Quantum bond vibrations in a C₂₂H₁₆ skeleton with one six-membered ring, two seven-membered rings and one eight-membered ring

In a Su–Schrieffer–Heeger model without Coulomb terms, 22 π electrons in all, each of spin ½, move on 22 carbon atoms, bonded along 1–2–3–4–5–6–7–8–9–10–11–12–1, 4–11, 5–17–16–15–14–13–6, 13–22–21–20–19–18–14. The one-electron matrix h has −t on each of the 25 bonds, and each t is the coordinate of its own untruncated oscillator, with the potential (t − 1)²/κ and the quantum ω. In units of an unstrained bond's hopping, κ = 0.4 and ω = 0.2. Enclose the ground energy E, counted from the free oscillators' zero-point energy.

Bounds are rounded outwards (lower ones down, upper ones up), and both terms of a bond's energy are rounded so as to lower it. The tables' gaps come from the printed numbers.

At t = 1, det(x + h) = x²² − 25x²⁰ + 266x¹⁸ − 1580x¹⁶ − 4x¹⁵ + 5773x¹⁴ + 60x¹³ − 13468x¹² − 354x¹¹ + 20133x¹⁰ + 1054x⁹ − 18789x⁸ − 1680x⁷ + 10240x⁶ + 1388x⁵ − 2806x⁴ − 508x³ + 256x² + 46x − 1. The occupied Hückel levels are −2.455, −2.192, −1.805, −1.723, −1.545, −1.395, −1.209, −1.122, −0.914, −0.381, −0.020, which before rounding give −29.524. A Lewis structure that doubles 1–12, 2–3, 4–11, 5–17, 6–13, 7–8, 9–10, 14–18, 15–16, 19–20, 21–22, at t = 1.4, gives E ≤ −11·2.4 = −26.4.

At any geometry the electrons' energy is at least −tr|X|, with X = h − μ, and tr|X| ≤ tr(A + XA⁻¹X)/2 for every matrix A > 0. That is quadratic in the t's, so H lies above a set of softened harmonic oscillators. For μ = 0 and a diagonal A, each atom adds −A/2. A bond gains −ct², with c the mean of 1/A on its two atoms, and its ground energy is −c/(1 − κc) + (ω/2)(√(1 − κc) − 1).
A = 1.9, as in McClelland's bound, gives E ≥ −22·0.95 − 25(0.6667 + 0.0112) = −37.8475. Better, take A = 1.8 on the 16 atoms with two bonds and 2.2 on the six atoms with three bonds:
twelve bonds of type 2–2: c = 5/9, 1 − κc = 7/9, energy −0.7143 − 0.0119
eight bonds of type 2–3: c = 50/99, 1 − κc = 79/99, energy −0.633 − 0.0107
five bonds of type 3–3: c = 5/11, 1 − κc = 9/11, energy −0.5556 − 0.0096
So E ≥ −(16·1.8 + 6·2.2)/2 − 12·0.7262 − 8·0.6437 − 5·0.5652 = −37.69.

From above, relaxing the bonds to t = 1 + κp, with p the bond order, moves the levels to −2.99, −2.70, −2.25, −2.16, −1.92, −1.73, −1.50, −1.39, −1.16, −0.52, −0.04, at an elastic cost of 3.603. From the unrounded levels, that determinant gives E ≤ −33.104, and mixing in states with one phonon and one electron–hole pair gives E ≤ −33.218 (60 ms). The unrounded levels' HOMO–LUMO gap goes from 0.225 to 0.361. The tables give upper minus lower bound relative to the upper bound's gain over Hückel, here 3.694. The choice A = |X|, with μ at the Fermi level, makes the inequality exact at one geometry. At the relaxed one its diagonal is 1.67, 1.66, 1.63, 1.89, 1.84, 1.83, 1.58, 1.58, 1.62, 1.52, 1.93, 1.62, 1.85, 1.88, 1.55, 1.62, 1.55, 1.53, 1.61, 1.57, 1.61, 1.55. The first two rows are worked above, and each later bound is a separate certificate with a full matrix A.
A | E ≥ | gap
a number | −37.8475 | 125%
by number of bonds | −37.69 | 121%
|X| with every t ≈ 1.24 | −34.184 | 26%
|X| at the relaxed geometry | −33.798 | 16%
optimized (20 ms) | −33.692 | 13%

At the relaxed geometry the comparison potential touches the true one and is convex, so for classical nuclei that geometry is the global minimum (to 10⁻⁶ in energy). The optimized A leaves frequencies of 0.65 to 0.90 times ω. Against the determinant it loses 0.588, 11% of that in the potential's minimum and 89% in zero-point energy, while the phonon admixture gains 0.114. Uncertified:
bonds | Hückel p | relaxed t | mean t in the lower bound
1–2 | 0.64 | 1.25 | 1.25
1–12 | 0.68 | 1.27 | 1.27
2–3 | 0.67 | 1.27 | 1.27
3–4 | 0.62 | 1.25 | 1.25
4–5 | 0.42 | 1.16 | 1.16
4–11 | 0.52 | 1.22 | 1.21
5–6 | 0.42 | 1.16 | 1.17
5–17 | 0.68 | 1.29 | 1.26
6–7 | 0.56 | 1.22 | 1.22
6–13 | 0.53 | 1.23 | 1.20
7–8 | 0.68 | 1.28 | 1.28
8–9 | 0.57 | 1.21 | 1.21
9–10 | 0.71 | 1.30 | 1.29
10–11 | 0.48 | 1.18 | 1.18
11–12 | 0.59 | 1.24 | 1.24
13–14 | 0.49 | 1.19 | 1.18
13–22 | 0.54 | 1.20 | 1.22
14–15 | 0.49 | 1.18 | 1.21
14–18 | 0.60 | 1.25 | 1.23
15–16 | 0.73 | 1.31 | 1.28
16–17 | 0.56 | 1.20 | 1.23
18–19 | 0.63 | 1.24 | 1.26
19–20 | 0.66 | 1.28 | 1.25
20–21 | 0.59 | 1.22 | 1.24
21–22 | 0.70 | 1.29 | 1.27

one change | range of relaxed t | E ≥, relaxed A | E ≥, optimized A | E ≤ | gap
ω = 0.03 | as above | −33.209 | −33.205 | −33.123 | 2.3%
ω = 0.3 | as above | −34.144 | −33.946 | −33.264 | 18%
ω = 0.5 | as above | −34.837 | −34.414 | −33.344 | 28%
ω = 1 | as above | −36.569 | −35.464 | −33.497 | 50%
κ = 0.1 | 1.04 to 1.07 | −30.609 | −30.594 | −30.450 | 16%
κ = 0.2 | 1.08 to 1.15 | −31.682 | −31.639 | −31.373 | 14%
κ = 0.3 | 1.12 to 1.23 | −32.744 | −32.671 | −32.296 | 14%
κ = 1.2 | 1.38 to 2.05 | unstable | −41.735 | −40.701 | 9.3%
κ = 1.5 | 1.45 to 2.34 | unstable | −44.750 | −43.596 | 8.2%